Temple's bound with a proved gap for an 11-site piece of the triangular lattice in the Hubbard model

The sites, with one orbital each, lie on a triangular grid:

   1
 2   3   4       5
       6   7   8   9
            10  11

The 17 nearest-neighbour bonds are 1–2–3–4, 6–7–8–9, 10–11, 1–3, 3–6, 4–6, 4–7, 5–8, 5–9, 7–10, 8–10, 8–11 and 9–11. The Hamiltonian is H = −t Σ hᵢⱼ + U Σ nᵢ↑nᵢ↓, where hᵢⱼ = Σσ (c†ᵢσ cⱼσ + h.c.) hops along a bond. Here t = 1 and U = 4, so energies are in units of t.

With three electrons and total spin 1/2, this finite lattice model has 440 multiplets, with energies E₀ ≤ E₁ ≤ …. We bound E₀ from both sides, using only products of the Hamiltonian with vectors.

Bounds are rounded outwards: lower ones (including Temple's ρ) down, and upper ones (the mean energies) up. Differences and percentages come from the printed numbers.

Temple's inequality says that a state with mean energy m and variance σ² gives E₀ ≥ m − σ²/(ρ − m), provided that m < ρ ≤ E₁. It follows from ⟨(H − E₀)(H − ρ)⟩ ≥ 0. A Ritz value for E₁ is an upper bound, so it can't serve as ρ. But the repulsion is positive, so no level Eⱼ falls as U grows, and at U = 0 all are known. The one-electron levels are −3.3902, −2.6875, −1.5376, −0.7069, 0.0786, 1 (three times), 1.4908, 1.6037 and 2.1492. Listing their occupations from the lowest up, the free doublets begin:

level | occupations | energy
E₀ | 21 | −9.4679
E₁ | 12 | −8.7652
E₂ | 201 | −8.3180
E₃–E₄ | 111 | −7.6153
E₅ | 2001 | −7.4873

The free E₁ gives ρ = −8.766, but at U = 4 the best trial state has m = −8.9025899, which leaves little room. So start from E₂ ≥ −8.319 and raise U in steps, with the start and the steps planned from the numerical low spectrum up to the final U. Eⱼ ≥ x means that at most j levels lie below x, so finding i of them in a window under x leaves at most j − i below the window, there and at all larger U. Residuals verify each value to 10⁻⁴ (<0.01 s in all, without the planning).

U | known | eigenvalues found below that | conclusion
3.1 | E₂ ≥ −8.319 | −8.3300 | E₁ ≥ −8.331

So ρ = −8.331 is valid at U = 4. The trial states are Lanczos vectors grown from the free ground doublet, which has Σ⟨nᵢ↑nᵢ↓⟩ = 2×0.001 + 0.011 + 2×0.013 + 0.005 + 0.029 + 0.077 + 0.017 + 0.021 + 0.022 = 0.210, and so m ≈ −9.4679 + 4×0.210. The tridiagonal matrix begins with −8.63, 1.85, −2.90, −1.57, −1.16 on its diagonal and 1.63, 2.22, 2.61, 3.88 beside it. Lehmann's bound is Temple's for the vector of the same Krylov space that makes it highest. Widths are shares of the 0.275 that m gains in all.

Lanczos steps | m ≥ E₀ | σ² | ρ − m | Temple | width | Lehmann | width
0 | −8.6275 | 2.66 | 0.2965 | −17.6 | 3263% | −17.6 | 3263%
1 | −8.875 | 0.111 | 0.544 | −9.08 | 75% | −9.08 | 75%
2 | −8.895 | 0.0245 | 0.564 | −8.939 | 16% | −8.930 | 13%
3 | −8.899 | 0.00986 | 0.568 | −8.917 | 6.5% | −8.911 | 4.4%
4 | −8.9011 | 0.005132 | 0.5701 | −8.9102 | 3.3% | −8.9057 | 1.7%
6 | −8.90234 | 0.00100 | 0.57134 | −8.9041 | 0.64% | −8.90319 | 0.31%
8 | −8.902569 | 0.000107 | 0.571569 | −8.90276 | 0.069% | −8.90269 | 0.044%
10 | −8.9025899 | 0.000011 | 0.5715899 | −8.902610 | 0.0073% | −8.902602 | 0.0044%

Taking E₀ ≈ −8.9025899, after one step the upper bound is off by 0.028 and Temple's by 0.18. The inequality allows the admixed states to sit at ρ, 0.572 above E₀, while their typical excitation energy σ²/(m − E₀) is 0.111/0.028 ≈ 4.0. The numerical E₁ ≈ −8.257 in place of ρ would narrow Temple's last bracket by a factor of 1.13. Temple's last bound is −8.902610, and Lehmann's best gives −8.902602 ≤ E₀ ≤ −8.9025899. This doublet is nondegenerate, with the next at least 0.5715899 higher.